Delsarte–Yudin bounds for 52 particles on the sphere S² with the Yukawa repulsion exp(−3r)/r

N = 52 classical particles lie on the unit sphere in ℝ³, and r is the chord between two. The energy E sums exp(−3r)/r over all 1326 pairs, and E₀ is its minimum.

Bounds are rounded outwards (lower ones down, upper ones up). Gaps come from the printed bounds.

Write exp(−3r)/r as f(t), with t = x·y = 1 − r²/2. The zonal polynomials of S² are P₁ = t, P₂ = (3t² − 1)/2, P₃ = (5t³ − 3t)/2, P₄ = (35t⁴ − 30t² + 3)/8, P₅ = (63t⁵ − 70t³ + 15t)/8, P₆ = (231t⁶ − 315t⁴ + 105t² − 5)/16, P₇ = (429t⁷ − 693t⁵ + 315t³ − 35t)/16, … By the addition theorem, each structure factor S_k = 1 + (1/26) Σ_pairs P_k(t) is a sum of squares. For h = Σ c_k P_k,
E = 1352 c₀ − 26 h(1) + Σ_pairs (f − h) + 26 Σ_(k≥1) c_k S_k,
so E₀ ≥ 1352 c₀ − 26 h(1) if h ≤ f and c₁, c₂, … ≥ 0.

Where should h touch f? The uniform moments are ⟨t^j⟩ = 0, 1/3, 0, 1/5, 0, 1/7, 0, 1/9, 0, … If S₁ to S_m vanished, a particle's 51 partners would have Σ t^j = 52⟨t^j⟩ − 1 = −1, 49/3, −1, 47/5, −1, 45/7, −1, 43/9, −1, … up to j = m. Rule m, the Gauss or Radau quadrature for these sums, puts w partners at each root t of a polynomial. As f's derivatives are nonnegative, its Hermite interpolant there is an h ≤ f. Each has c_k ≥ 0, and proves E₀ ≥ 26 Σ w f. The last column is the rule's own 1 + Σ w P_(m+1)(t), which no real configuration can make negative. The table skips some m, and its entries are calculated from the unrounded t and w.
m | polynomial | t (w) | f(t) | lower bound | S_(m+1)
1 | 51t + 1 | −0.020 (51) | 0.009655 | 12.8 | −24
2 | (t + 1)(75t − 23) | −1 (12.73), 0.307 (38.27) | 0.001239, 0.02482 | 25.1 | −27
3 | 72t² + 3t − 23 | −0.586 (25.44), 0.545 (25.56) | 0.002682, 0.05986 | 41.5 | −18
4 | (t + 1)(115t² − 40t − 23) | −1 (5.65), −0.306 (26.05), 0.654 (19.3) | 0.001239, 0.004852, 0.09899 | 53.1 | −19
6 | (t + 1)(175t³ − 60t² − 75t + 12) | −1 (3.16), −0.587 (16.64), 0.150 (19.68), 0.780 (11.51) | 0.001239, 0.002681, 0.01534, 0.2057 | 70.6 | −15
7 | 315t⁴ + 35t³ − 255t² − 15t + 24 | −0.865 (8.77), −0.360 (16.45), 0.300 (16.51), 0.814 (9.27) | 0.001576, 0.004304, 0.02431, 0.2631 | 76.07 | −11
9 | 1701t⁵ + 315t⁴ − 1750t³ − 210t² + 345t + 15 | −0.910 (5.89), −0.559 (11.91), −0.043 (14.2), 0.477 (12.15), 0.849 (6.85) | 0.001453, 0.002836, 0.009096, 0.04553, 0.3509 | 81.35 | −8.2
11 | 1848t⁶ + 693t⁵ − 2205t⁴ − 630t³ + 630t² + 105t − 25 | −0.939 (4.04), −0.692 (8.55), −0.305 (11.24), 0.142 (11.6), 0.557 (9.65), 0.862 (5.93) | 0.001381, 0.002179, 0.004864, 0.01500, 0.06321, 0.3918 | 82.831 | −2.4
12 | (t + 1)(2145t⁶ + 396t⁵ − 2475t⁴ − 360t³ + 675t² + 60t − 25) | −1 (0.8), −0.888 (4.88), −0.630 (8.38), −0.259 (10.66), 0.165 (11.05), 0.564 (9.36), 0.862 (5.87) | 0.001239, 0.001513, 0.002459, 0.005398, 0.01605, 0.06516, 0.3946 | 82.903 | 5.2
At m = 13, the rule has a root outside (−1, 1). Rule 12 has S₁₄ = 12, S₁₅ = −5.5, S₁₆ = −1.6, S₁₇ = 0.76, S₁₈ = −0.040.

For an explicit h of degree 6, round the nodes to −1, −0.6, −0.6, 0.1, 0.1, 0.8, 0.8 (doubled where h is tangent). Calculated unrounded and shown to 4 decimals, f's divided differences are
order 0: 0.0012, 0.0026, 0.0026, 0.0133, 0.0133, 0.2371, 0.2371
order 1: 0.0034, 0.0052, 0.0153, 0.0372, 0.3197, 1.7175
order 2: 0.0044, 0.0144, 0.0313, 0.4036, 1.9968
order 3: 0.0091, 0.024, 0.266, 2.276
order 4: 0.0136, 0.1728, 1.4358
order 5: 0.0885, 0.9021
order 6: 0.452
h = 0.0012 + 0.0034(t + 1) + 0.0044(t + 1)(t + 0.6) + 0.0091(t + 1)(t + 0.6)² + 0.0136(t + 1)(t + 0.6)²(t − 0.1) + 0.0885(t + 1)(t + 0.6)²(t − 0.1)² + 0.452(t + 1)(t + 0.6)²(t − 0.1)²(t − 0.8)
= 0.0091 + 0.0445t − 0.002t² − 0.2394t³ − 0.0219t⁴ + 0.6309t⁵ + 0.452t⁶
= 0.0686 + 0.1712 P₁ + 0.2014 P₂ + 0.1846 P₃ + 0.1359 P₄ + 0.0801 P₅ + 0.0313 P₆.
Here f − h = (t + 1)(t + 0.6)²(t − 0.1)²(t − 0.8)² f⁽⁷⁾(ξ)/5040 ≥ 0, h(1) = 0.873 and E₀ ≥ 70.

Rule 12 violates S₁₅ ≥ 0. Linear programs go further, with h ≤ f proved in interval arithmetic.
degree | k > 12 held at S_k ≈ 0 | nearest shells t (w) with w ≥ 0.01, uncertified | lower bound | next S_k ≤ −0.002 (k ≤ 34) | seconds
15 | 15 | 0.17 (10.9), 0.565 (9.32), 0.862 (5.86) | 82.910 | S₁₆ = −6.9 | 0.1
16 | 15, 16 | 0.184 (10.24), 0.568 (9.19), 0.863 (5.84) | 82.924 | S₁₇ = −6.5 | 0.1
17 | 15, 16, 17 | 0.23 (7.5), 0.572 (8.93), 0.863 (5.82) | 82.943 | S₁₈ = −5.2 | 0.1
18 | 15, 16, 17, 18 | 0.315 (4.17), 0.578 (8.48), 0.863 (5.79) | 82.961 | S₁₉ = −5.1 | 0.1
34 | 15, 16, 17, 18, 19, 20, 21, 23, 30, 31, 32, 33, 34 | 0.506 (5.55), 0.618 (4.44), 0.864 (5.71) | 83.007 | – | 0.2

The best of 1000 numerical descents has, numerically, the point group C3, 18 kinds of site and the Delaunay coordinations 5 (×12), 6 (×40), with t from −0.99 to 0.886. Its verified energy gives 83.007 ≤ E₀ ≤ 83.358. Relative to the upper bound, the gap is 85% at degree 1, 70% at 2, 50% at 3, 36% at 4, 15% at 6, 8.7% at 7, 2.4% at 9, 0.63% at 11, 0.55% at 12, 0.54% at 15, 0.52% at 16, 0.50% at 17, 0.48% at 18 and 0.42% at 34.

Of the remaining gap of 0.351, Σ (f − h) supplies 52.1% (all shares are uncertified, and from unrounded values). Here the trial's pairs are assigned to the relaxed optimum's nearest shell in t, for the first 7 of 13:
r | partners, relaxed | partners, trial | share of gap
0.522 | 5.71 | 5.77 | 44.1%
0.874 | 4.44 | 4.5 | 1.9%
0.994 | 5.55 | 5.77 | 0.2%
1.237 | 1.16 | 2.42 | under 0.1%
1.275 | 5.27 | 1.73 | under 0.1%
1.341 | 2.05 | 4.27 | under 0.1%
1.404 | 3.63 | 3.81 | under 0.1%
The S_k supply 47.9%, with 20.7% from those that the next table leaves out. Forbidding P_k at degree 34 adds the last column to the relative gap. A 0 means zero within the solvers' tolerance.
k | c_k | relaxed S_k | trial S_k | share of gap | loss
1 | 0.231 | 0 | 4.4×10⁻⁸ | under 0.1% | 95%
2 | 0.284 | 0 | 3.4×10⁻⁷ | under 0.1% | 79%
9 | 0.0321 | 0 | 0.030 | 7.2% | 3.7%
10 | 0.0140 | 0 | 0.040 | 4.1% | 1.7%
11 | 0.00517 | 0 | 0.046 | 1.8% | 0.57%
12 | 0 | 0.16 | 1.5 | 0% | 0
13 | 0 | 8.4 | 6.7 | 0% | 0
14 | 0 | 2.8 | 1.9 | 0% | 0
15 | 0.00190 | 0 | 0.58 | 8.2% | 0.071%
16 | 0.00200 | 0 | 0.40 | 5.9% | 0.066%

No slack term can exceed the gap, so a ground state has every r ≥ 0.29 (by interval bounds on the last f − h; the trial's least is 0.478) and S₁ ≤ 0.351/(26c₁) ≤ 0.059, or |Σx| ≤ 1.8.